Quenched free energy of a disordered three-state Potts chain in fields

Each site of an infinite chain has one of three colours. A step adds a site, with weight u, v or w for its colour, times x if it repeats the last one. Steps are independently of type A with w = 3, B with w = 4 or C with w = 6, with probabilities 1/2, 1/4 and 1/4, and x = 4, u = 2 and v = 1 throughout. Bound γ = lim ⟨ln Z⟩/N = −βf per step.

Bounds are rounded outwards (lower ones down, upper ones up), as are the least and greatest ratios below. Gaps come from the printed numbers.

The state is the last colour. From the old state (row) to the new (column), the transfer matrices are A = [8 1 3; 2 4 3; 2 1 12], B = [8 1 4; 2 4 4; 2 1 16] and C = [8 1 6; 2 4 6; 2 1 24].

By Jensen, averaging Z itself bounds γ from above: (1/2)A + (1/4)B + (1/4)C = [8 1 4; 2 4 4; 2 1 16] has the characteristic polynomial λ³ − 28λ² + 210λ − 432 and top eigenvalue 17.3101, so γ ≤ 2.8513. Multiplying each type's matrix by some c > 0 only adds ⟨ln c⟩ to γ, but can improve this annealed bound (Morita). Annealing shifts the types' frequencies to 0.391, 0.250 and 0.359, and c = (9, 7, 5) counters that. It gives [120 15 56; 30 60 56; 30 15 224]/2, with eigenvalue 122.3121, and subtracting (1/2) ln 9 + (1/4) ln 7 + (1/4) ln 5 leaves γ ≤ 2.8192. Such weights on runs of 2 and 3 steps give 2.819089 and 2.819088. From below, ln Z is convex in the entries' logarithms, so each entry may be replaced by its geometric mean: [8 1 3.83366; 2 4 3.83366; 2 1 15.3346] has eigenvalue 16.6836, and γ ≥ 2.8144.

End the product of matrices with the column e = (1, 1, 2), which doesn't change γ. A step M after the k steps W multiplies Z by a weighted mean of the ratios of WMe's components to We's, whatever came earlier. So the mean logarithms of the least and greatest ratio bound γ.
k = 0: Ae = (15, 12, 27): 12 to 15; Be = (17, 14, 35): 14 to 35/2; Ce = (21, 18, 51): 18 to 51/2. So (1/2) ln 12 + (1/4) ln 14 + (1/4) ln 18 ≤ γ ≤ (1/2) ln 15 + (1/4) ln(35/2) + (1/4) ln(51/2), or 2.624 ≤ γ ≤ 2.880.
k = 1: AAe = (213, 159, 366): 53/4 to 71/5; ABe = (255, 195, 468): 65/4 to 52/3; ACe = (339, 267, 672): 89/4 to 224/9; BAe = (240, 186, 474): 93/7 to 240/17; BBe = (290, 230, 608): 115/7 to 608/35; BCe = (390, 318, 876): 159/7 to 876/35; CAe = (294, 240, 690): 40/3 to 14; CBe = (360, 300, 888): 50/3 to 296/17; CCe = (492, 420, 1284): 70/3 to 428/17. So 2.772 ≤ γ ≤ 2.843.
k = 2: AAAe = (2961, 2160, 4977): 720/53 to 987/71; AABe = (3639, 2694, 6321): 898/53 to 17.271; AACe = (4995, 3762, 9009): 1665/71 to 24.615; ABAe = (3528, 2646, 6354): 882/65 to 1176/85; ABBe = (4374, 3324, 8106): 1108/65 to 1351/78; ABCe = (6066, 4680, 11610): 2022/85 to 645/26; ACAe = (4662, 3618, 9108): 1206/89 to 13.753; ACBe = (5844, 4584, 11676): 1528/89 to 139/8; ACCe = (8208, 6516, 16812): 24.212 to 1401/56; BAAe = (3327, 2526, 6441): 421/31 to 1109/80; BABe = (4107, 3162, 8193): 17 to 17.285; BACe = (5667, 4434, 11697): 1889/80 to 24.678; BBAe = (4002, 3120, 8250): 312/23 to 69/5; BBBe = (4982, 3932, 10538): 17.095 to 17.333; BBCe = (6942, 5556, 15114): 23.937 to 24.859; BCAe = (5352, 4308, 11868): 718/53 to 892/65; BCBe = (6732, 5472, 15228): 912/53 to 1269/73; BCCe = (9492, 7800, 21948): 1582/65 to 1829/73; CAAe = (4059, 3258, 9369): 543/40 to 1353/98; CABe = (5043, 4098, 11937): 683/40 to 173/10; CACe = (7011, 5778, 17073): 2337/98 to 24.744; CBAe = (4950, 4068, 12042): 339/25 to 55/4; CBBe = (6198, 5148, 15402): 429/25 to 17.345; CBCe = (8694, 7308, 22122): 483/20 to 24.913; CCAe = (6732, 5688, 17388): 13.542 to 561/41; CCBe = (8508, 7248, 22332): 604/35 to 17.393; CCCe = (12060, 10368, 32220): 1005/41 to 25.094. The unrounded ratios give 2.806 ≤ γ ≤ 2.829.

Gaps are relative to the plain annealed bound's excess over the last row's midpoint, 0.0322.
k | sequences | γ ≥ | γ ≤ | gap | time
2 | 27 | 2.806 | 2.829 | 71% | <0.01 s
3 | 81 | 2.8139 | 2.8232 | 29% | <0.01 s
4 | 243 | 2.8168 | 2.8209 | 13% | <0.01 s
5 | 729 | 2.8180 | 2.8199 | 5.9% | <0.01 s
6 | 2,187 | 2.81865 | 2.81942 | 2.4% | <0.01 s
7 | 6,561 | 2.81889 | 2.81924 | 1.1% | 0.02 s
8 | 19,683 | 2.81900 | 2.81916 | 0.50% | 0.07 s
10 | 177,147 | 2.819071 | 2.819100 | 0.090% | 0.8 s

The periodic chain ABCA = [11700 4176 33426; 7848 3204 26244; 17388 7308 66366] grows at 2.8176 per step, below γ. Long pure stretches, with eigenvalues 13.6527, 17.3101 and 25.0609, give 2.8251, above γ.